A parabolic quantum dot with Rashba coupling in a magnetic field

An electron in the continuum plane has H = ½π² + 18r² + (σ_xπ_y − σ_yπ_x) − 0.1σ_z, with π = p + 1.75(−y, x) for a field B = 3.5, Pauli matrices σ and ħ = m = e = 1. Enclose E, the lowest level with J = L_z + σ_z/2 = 3/2.

Bounds, including intermediate ones, are rounded outwards (lower ones down, upper ones up). Relative gaps and percentages come from the printed numbers.

The Fock–Darwin frequencies are Ω = √(36 + 3.0625) = 6.25 and Ω ± B/2 = 8 and 4.5. With n₊ and n₋ circular quanta, L_z = n₊ − n₋ and the energy is 6.25 + 8n₊ + 4.5n₋ − 0.1σ_z. The coupling raises n₊ while turning ↑ to ↓, with the squared element (1·8)²(n₊ + 1)/6.25 = 10.24(n₊ + 1), and raises n₋ while turning ↓ to ↑, with 3.24(n₋ + 1). The sector is a chain with energies aᵢ and bonds bᵢ from i to i + 1:
i | n₊, n₋, spin | aᵢ | bᵢ²
0 | 1, 0, ↑ | 14.15 | 20.48
1 | 2, 0, ↓ | 22.35 | 3.24
2 | 2, 1, ↑ | 26.65 | 30.72
3 | 3, 1, ↓ | 34.85 | 6.48
4 | 3, 2, ↑ | 39.15 | 40.96
5 | 4, 2, ↓ | 47.35 | 9.72
6 | 4, 3, ↑ | 51.65 | 51.2
7 | 5, 3, ↓ | 59.85 | 12.96

Read as a gauge field, the coupling costs 1, and the diamagnetic inequality gives H ≥ 6 − 1 − 0.1 = 4.9. Completing a square on each mode instead leaves 6.25 − 0.1 − 1.28 for ↑ and 6.25 + 0.1 − 0.72 for ↓, so H ≥ 4.87.

Cutting the chain gives upper bounds. For lower bounds, Cauchy–Schwarz trades each bond b of the tail for shifts −w and −b²/w of its two sites. If the tail then stays above ε, there are at most as many levels below ε as negative pivots dᵢ = aᵢ − ε − bᵢ²/dᵢ₊₁.

Keep 3 sites, with w alternating between 1.4 and 0.26 from b₂ on. Site 3 becomes 34.85 − 0.26 − 30.72/1.4 ≥ 12.6471, and site 4 becomes 39.15 − 1.4 − 6.48/0.26 ≥ 12.8269. Every two sites these rise by 5.2 and 0.038. At ε = 12.1022:
  d₂ = 14.5478 − 1.4 ≈ 13.1478
  d₁ = 10.2478 − 3.24/13.1478 ≈ 10.00137
  d₀ = 2.0478 − 20.48/10.00137 ≈ 0.000081
With no negative pivots, E ≥ 12.1022. The plain cut at ε = 12.1063 has
  d₂ = 14.5437
  d₁ = 10.2437 − 3.24/14.5437 ≈ 10.020923
  d₀ = 2.0437 − 20.48/10.020923 ≈ −0.000024
With one negative pivot, E ≤ 12.1063.

Keep 6 sites, with w alternating between 0.26 and 1.1 from b₅ on. Site 6 becomes 51.65 − 1.1 − 9.72/0.26 ≥ 13.165384615, and site 7 becomes 59.85 − 0.26 − 51.2/1.1 ≥ 13.044545454. Every two sites these rise by 0.038 and 3.2. At ε = 12.102376046:
  d₅ = 35.247623954 − 0.26 ≈ 34.987624
  d₄ = 27.047623954 − 40.96/34.987624 ≈ 25.87692428
  d₃ = 22.747623954 − 6.48/25.87692428 ≈ 22.4972077944
  d₂ = 14.547623954 − 30.72/22.4972077944 ≈ 13.1821211645
  d₁ = 10.247623954 − 3.24/13.1821211645 ≈ 10.00183649995
  d₀ = 2.047623954 − 20.48/10.00183649995 ≈ 0.00000000013
With no negative pivots, E ≥ 12.102376046. The plain cut at ε = 12.102376063 has
  d₅ = 35.247623937
  d₄ = 27.047623937 − 40.96/35.2476 ≈ 25.88556
  d₃ = 22.747623937 − 6.48/25.88556 ≈ 22.497291
  d₂ = 14.547623937 − 30.72/22.497291 ≈ 13.1821262
  d₁ = 10.247623937 − 3.24/13.1821262 ≈ 10.001836577
  d₀ = 2.047623937 − 20.48/10.001836577 ≈ −0.0000000011
With one negative pivot, E ≤ 12.102376063.

In exact arithmetic, with gaps relative to the oscillator energy 6.25:
sites | first w | lower | upper | relative gap | seconds
1 | 2.1 | 12.0 | 14.2 | 0.35 | 0.04
2 | 0.26 | 12.099 | 12.144 | 0.0072 | 0.04
3 | 1.4 | 12.1022 | 12.1063 | 6.6e-4 | 0.03
4 | 0.26 | 12.102374 | 12.102424 | 8.0e-6 | 0.04
5 | 1.2 | 12.1023759 | 12.1023782 | 3.7e-7 | 0.04
6 | 0.26 | 12.102376046 | 12.102376063 | 2.7e-9 | 0.04

The eigenstate's weights on sites 0 to 5 are about 0.8273, 0.1693, 0.0032, 1.9e-4, 1.9e-6 and 6.2e-8 (uncertified). They give ⟨σ_z⟩ ≈ 0.661. Second-order perturbation theory from site 0 gives 14.15 − 20.48/8.2 ≈ 11.652, which is below the best lower bound by 7.2% of 6.25.

The lowest level at six values of J:
J | without the coupling | lower | upper
3/2 | 14.15 | 12.10237 | 12.10238
1/2 | 6.15 | 5.02138 | 5.02139
−1/2 | 6.35 | 5.59020 | 5.59021
−3/2 | 10.85 | 9.51705 | 9.51706
−5/2 | 15.35 | 13.53650 | 13.53651
−7/2 | 19.85 | 17.61414 | 17.61415
Of these, J = 1/2 is the lowest. Any other J has n₊ ≥ 2 or n₋ ≥ 4, so its quanta carry at least 16. Completing squares with a share 0.3 of that energy absorbs the coupling, and leaves at least 6.25 + 0.7·16 + min(−0.1 − 1.28/0.3, 0.1 − 0.72/0.3) ≥ 13.083, so J = 1/2 is the ground state.